Young-diagram inequalities for the SU(4) chain of corner-sharing pentagons

For each n ∈ ℤ, the sites aₙ, bₙ, cₙ and dₙ have four states (colours), P swaps two sites, and

H = Σₙ [P(aₙ, bₙ) + P(bₙ, dₙ) + P(dₙ, aₙ₊₁) − P(aₙ, cₙ) − P(cₙ, aₙ₊₁)].

Bound the ground-state energy per cell, e, in exact rationals.

Bounds and percentage ranges are rounded outwards (lower ends down, upper ends up), but values after ≈ are rounded to the nearest. The gap and percentages come from the printed bounds.

Averaged over n, let x = ⟨P(aₙ, bₙ) + P(dₙ, aₙ₊₁)⟩/2, y = ⟨P(bₙ, dₙ)⟩ and z = ⟨P(aₙ, cₙ) + P(cₙ, aₙ₊₁)⟩/2, so that e = 2x + y − 2z. A block here is two groups of sites, with one coupling inside each and one between them. The sum P(A) of all swaps in a group equals Σ(column − row) over the boxes of its Young diagram, which has at most four rows and is written by row lengths. The swaps across are P(A; B) = P(A ∪ B) − P(A) − P(B), and α⊗β → γ gives the diagrams of A, B and A ∪ B. A block's lowest level, averaged over its images under the lattice's symmetries, is a linear inequality on the means, and a linear program combines these.

Single bonds give x ≥ −1, y ≥ −1 and z ≤ 1, so e ≥ −2 − 1 − 2 = −5. Such blocks of three, four, five or six gain nothing in x, y and z alone.

Bring in the uncoupled p = ⟨P(aₙ, dₙ) + P(bₙ, aₙ₊₁)⟩/2 and q = ⟨P(aₙ, aₙ₊₁)⟩, which must cancel in the end:
- 2P(a₁, d₁; b₁) − P(a₁, d₁) is least for [11]⊗[1] → [111], at 2(−3 + 1) − (−1) = −3, tied with [2]⊗[1] → [21], so 2x + 2y − p ≥ −3.
- 2P(a₁, a₂; b₁) − P(a₁, a₂) is least for [11]⊗[1] → [111], at 2(−3 + 1) − (−1) = −3, tied with [2]⊗[1] → [21], so 2x + 2p − q ≥ −3.
- −2P(a₁, a₂; c₁) + P(a₁, a₂) is least for [11]⊗[1] → [21], at −2(0 + 1) + (−1) = −3, tied with [2]⊗[1] → [3], so −4z + q ≥ −3.
Then e = (1/2)x + (1/2)(2x + 2y − p) + (1/4)(2x + 2p − q) − z + (1/4)(−4z + q) ≥ −1/2 − 3/2 − 3/4 − 1 − 3/4 = −9/2 = −4.5. An optimal point is x = −1, y = −1/2, z = 1, p = 0, q = 1.

All two-group blocks of up to six among seven consecutive sites (ordered a₁, b₁, c₁, d₁, a₂, …), with 15 unknowns, give e ≥ −130/29 ≈ −4.4828 from 7 inequalities, a separate certificate that is not printed. The uncoupled p and q were picked with hindsight, by trying subsets of the means in this program's certificate.

From above, take products of antisymmetrized blocks. A swap is −1 inside one, and between blocks its mean is the chance of equal colours. Periods of 1, 2 and 3 cells were searched.
- Single sites, repeated every cell: give colour 1 to a₁, c₁, colour 2 to b₁ and colour 3 to d₁. Then x = 0, y = 0 and z = 1, so e ≤ −2.
- Pairs, repeated every cell: antisymmetrize b₁d₁ in colours {1, 2}; give colour 3 to a₁, c₁. Then x = 0, y = −1 and z = 1, so e ≤ −3.
- Up to four sites: nothing lower was found.

Numerically, weighted clusters of 8 sites certify e ≥ −3.956 (0.5 s for the best cluster tried), and a matrix-product state of bond dimension 32 certifies e ≤ −3.800 (11 s). The gap between the rational bounds −130/29 (from all two-group blocks) and −3 is 1.48, about 37% of the best upper bound's depth below the infinite-temperature energy of 0.25. By the numerical bounds, the rational lower bound's own error is 35 to 47% of that gap.

The matrix-product state has x = −0.5989, y = −0.8665, z = 0.8681, p = −0.1414 and q = 0.6703 (uncertified). Its excess over −9/2 is the sum of each inequality's slack times its multiplier:

inequality | slack | multiplier | product
x ≥ −1 | 0.4011 | 1/2 | 0.2006
2x + 2y − p ≥ −3 | 0.2106 | 1/2 | 0.1053
2x + 2p − q ≥ −3 | 0.8491 | 1/4 | 0.2123
z ≤ 1 | 0.1319 | 1 | 0.1319
−4z + q ≥ −3 | 0.1979 | 1/4 | 0.0495

These products, from the rounded means, add up to 0.6996.